A particle in a convex hexagon

The vertices are A(0, 0), B(3, 0), C(6, 1), D(5, 3), E(3, 3) and F(1, 2). Bound the lowest eigenvalue λ of the continuum −∇² with hard walls.

Bounds are rounded outwards (lower ones down, upper ones up), and mean energies are rounded up. Gaps and errors come from the printed bounds.

Each side has a linear function d that vanishes on it, and a point's distance from it is d/|∇d|.

side | function | length | value at (3, 3/2) | length/distance
AB | d₁ = y | 3 | 3/2 | 2
BC | d₂ = 3y + 3 − x | √10 | 9/2 | 20/9
CD | d₃ = 13 − 2x − y | √5 | 11/2 | 10/11
DE | d₄ = 3 − y | 2 | 3/2 | 4/3
EF | d₅ = x + 3 − 2y | √5 | 3 | 5/3
FA | d₆ = 2x − y | √5 | 9/2 | 10/9

The area is S = 12.5, the perimeter P = 14.870, and the last column adds up to Q = 9.2424. As d₂ + d₄ + d₅ = 9, the inradius is R ≤ 9/(√10 + 1 + √5) ≤ 1.407. With j = 2.4048255… the first zero of J₀, the classical inequalities for convex regions give:

name | inequality | bound
Hersch | λ ≥ (π/2R)² | 1.246
Makai | λ ≥ (πP/4S)² | 0.8729
Faber–Krahn | λ ≥ πj²/S | 1.453
Pólya–Szegő | λ ≤ j²Q/2S | 2.139
Pólya | λ ≤ (πP/2S)² | 3.492

Next, |∇ψ|² = (5/9)(∂xψ)² + (1/18)(2∂xψ − 3∂yψ)² + (1/18)(2∂xψ + 3∂yψ)². The longest chords in these directions are (11/2)×(1, 0) (between C and (1/2, 1)), (9/11)×(2, −3) (between E and (51/11, 6/11)) and 1×(2, 3) (between E and (1, 0)). On a chord t×v, the squared derivative along v costs at least π²/t², so λ ≥ π²(20/1089 + 121/1458 + 1/18) ≥ 1.548.

Barta's bound is the infimum of −∇²φ/φ for a positive φ. With φ = d₂ d₃^0.7 d₄^0.2 d₅^0.8 d₆^0.2 that ratio is

1.05/d₃² + 0.16/d₄² + 0.8/d₅² + 0.8/d₆² + 1.4/(d₂d₃) + 1.2/(d₂d₄) + 11.2/(d₂d₅) + 2/(d₂d₆) − 0.28/(d₃d₄) + 0.84/(d₃d₆) − 0.64/(d₄d₅) − 0.08/(d₄d₆) − 1.28/(d₅d₆).

Exact Bernstein coefficients on 7 triangles show it to be at least 1.12. At (3.3, 1.8), where d = (1.8, 5.1, 4.6, 1.2, 2.7, 4.8), it is 1.133. This bound is below Faber–Krahn's.

Crouzeix–Raviart elements prove λ₂ ≥ 3.25, so Temple's bound is mean − variance/(3.25 − mean). The trial states are d₁d₂d₃d₄d₅d₆ times a polynomial. The mean energy and variance below belong to the polynomial that is best for Temple, and Rayleigh's upper bound has its own.

degree | terms | mean | variance | Temple | Rayleigh | gap/Rayleigh | time
0 | 1 | 2.103 | 3.63 | no bound | 2.103 | – | 7 ms
1 | 3 | 2.087 | 3.01 | no bound | 2.035 | – | 8 ms
2 | 6 | 1.969 | 2.381 | 0.110 | 1.898 | 94% | 10 ms
4 | 15 | 2.092 | 1.653 | 0.664 | 1.866 | 64% | 20 ms
6 | 28 | 2.175 | 1.267 | 0.996 | 1.857 | 46% | 30 ms
8 | 45 | 2.195 | 1.102 | 1.150 | 1.8536 | 38% | 50 ms

Lehmann–Goerisch with 801 quintic finite-element functions gives 1.850188 ≤ λ ≤ 1.850190. Measured from the latter, Temple's error at degree 8 is about 210 times Rayleigh's. At B, with 161.6°, ψ grows as r^1.11, but these polynomials as r².